The ground-state spin of Mn₈ as an 8-site fragment of the triangular lattice

All 8 sites are Mn³⁺ (s = 2). H = Σ J Sᵢ·Sⱼ over 9 bonds (model values, cm⁻¹):
J = 4 on 1–2, 2–3, 3–4, 3–5, 4–5, 4–6, 5–6, 6–7, 7–8
Without diagonalizing, which total spin from 0 to 16 has the least energy E(S)? M is the total Sᶻ.

Bounds are rounded outwards (lower ones down, upper ones up). Differences and the percentage come from the printed bounds.

Lieb–Mattis fails on the loop 3–4–5–3, with its 3 antiferromagnetic bonds. A best collinear state turns 2, 4, 5, 7 down and frustrates 4–5, for an energy −144 + 2×16 = −112 and |M| = 0.

S(A) sums the spins on the sites A, and a ⊗ b → c gives the sizes of two spins and of their sum. In a coupled state Sᵢ acts as gᵢS(A) (projection theorem), with g = 1 at first. Joining A to B adds the energy K times the product S(A)·S(B), where K = Σ J gᵢgⱼ over the bonds between them:
  Align S(1,3) to 4: g = 1/2.
  Align S(4,5) to 4: g = 1/2, inner bonds 4×4 = 16.
  Align S(6,8) to 4: g = 1/2.
  S(1,3) with S₂, 4 ⊗ 2 → 2: product (6 − 20 − 6)/2 = −10, K = 2×4×(1/2) = 4, energy −40; g scales by (20 − 10)/6 = 5/3 and −2/3.
  S(6,8) with S₇, 4 ⊗ 2 → 2: product (6 − 20 − 6)/2 = −10, K = 2×4×(1/2) = 4, energy −40; g scales by (20 − 10)/6 = 5/3 and −2/3.
  S(1,2,3) with S(6,7,8), 2 ⊗ 2 → 4: product (20 − 6 − 6)/2 = 4, K = 0, energy 0; g scales by 1/2 and 1/2.
  S(1,2,3,6,7,8) with S(4,5), 4 ⊗ 4 → 0: product (0 − 20 − 20)/2 = −20, K = 4×4×(5/12)×(1/2) = 10/3, energy −200/3.
So min E ≤ 16 − 2×40 − 200/3 = −392/3, with S = 0. A matrix-product state certifies E(0) ≤ −136.22. Any sector with a lower bound above that is out.

Split H − 12M into solvable pieces, whose minima add up to a lower bound. M′ is a piece's own M:
  4 S₁·S₂ − 8M′ is least at 2 ⊗ 2 → 1: 4×(−5) − 8×1 = −28; likewise S₇·S₈
  4 S₂·S₃ − 4M′ is least at 2 ⊗ 2 → 0: 4×(−6) − 4×0 = −24; likewise S₆·S₇
  S(3,4,5)² − 4M′ is least at spin 1: 2 − 4×1 = −2; likewise S(4,5,6)²
  2 S(3,6)·S(4,5) − 4M′ is least at 4 ⊗ 4 → 1: 2×(−19) − 4×1 = −42
Bonds in several pieces get their full J: 2×2 = 4 on 3–4, 4–5 (and bonds equivalent by symmetry). The pieces' fields total 8 on 1, 8; 8 + 4 = 12 on 2, 7; 3×4 = 12 on 3, 4, 5, 6. The field missing on single spins costs at most 2×4×2 = 16. Subtract the squares' s(s+1) terms, 36. The sum is −2×28 − 2×24 − 2×2 − 42 − 16 − 36 = −202, so at M = S, E(S) ≥ −202 + 12S. That reaches −136.22 at S ≈ 5.48, and excludes S ≥ 6.

A moment bound minimizes ⟨H⟩ requiring only ⟨O†O⟩ ≥ 0 for spin polynomials O of a given degree (at degree 3, scalars and vectors on connected sites), and that S² acts as S(S+1) in the moments used. Optimality adds two facts about a sector's lowest state: ⟨[H, Sᵢ·Sⱼ×Sₖ]⟩ = 0, and ⟨[O, [H, O]]⟩ ≥ 0 for O = Σ c Sᵢ·Sⱼ. Certified bounds on E(S) (costs are for S = 0), with a dash where one wasn't run:
S | multiplets | degree 1 (13 moments, <0.1 s) ≥ | degree 2 (161, <0.1 s) ≥ | + optimality (161, 0.1 s) ≥ | + degree 3 (360, 0.2 s) ≥ | trial ≤
0 | 1085 | −168.01 | −136.55 | −136.44 | −136.24 | −136.22
1 | 3080 | −166.67 | −135.63 | −135.49 | −135.15 | −134.77
2 | 4600 | −163.95 | −132.85 | – | – | –
3 | 5460 | −159.79 | −128.51 | – | – | –
4 | 5620 | −154.08 | −122.52 | – | – | –
5 | 5180 | −146.69 | −114.63 | – | – | –
The spins not listed are already excluded.

Degree 1 removes none; degree 2 removes S = 1 to 5. E(0) is enclosed to 0.02 cm⁻¹ (0.015% of 136.22). So the ground state has S = 0, as the collinear state suggests. The lowest level of another spin lies between −135.15 + 136.22 = 1.07 and −134.77 + 136.24 = 1.47 cm⁻¹ higher.

Uncertified, symmetrized ⟨Sᵢ·Sⱼ⟩ at S = 0 in the last relaxation (trial state in brackets), for one bond of each symmetry class: −5.40 (−5.40) on 1–2, −4.26 (−4.26) on 2–3, −4.68 (−4.68) on 3–4, 4.00 (4.00) on 4–5.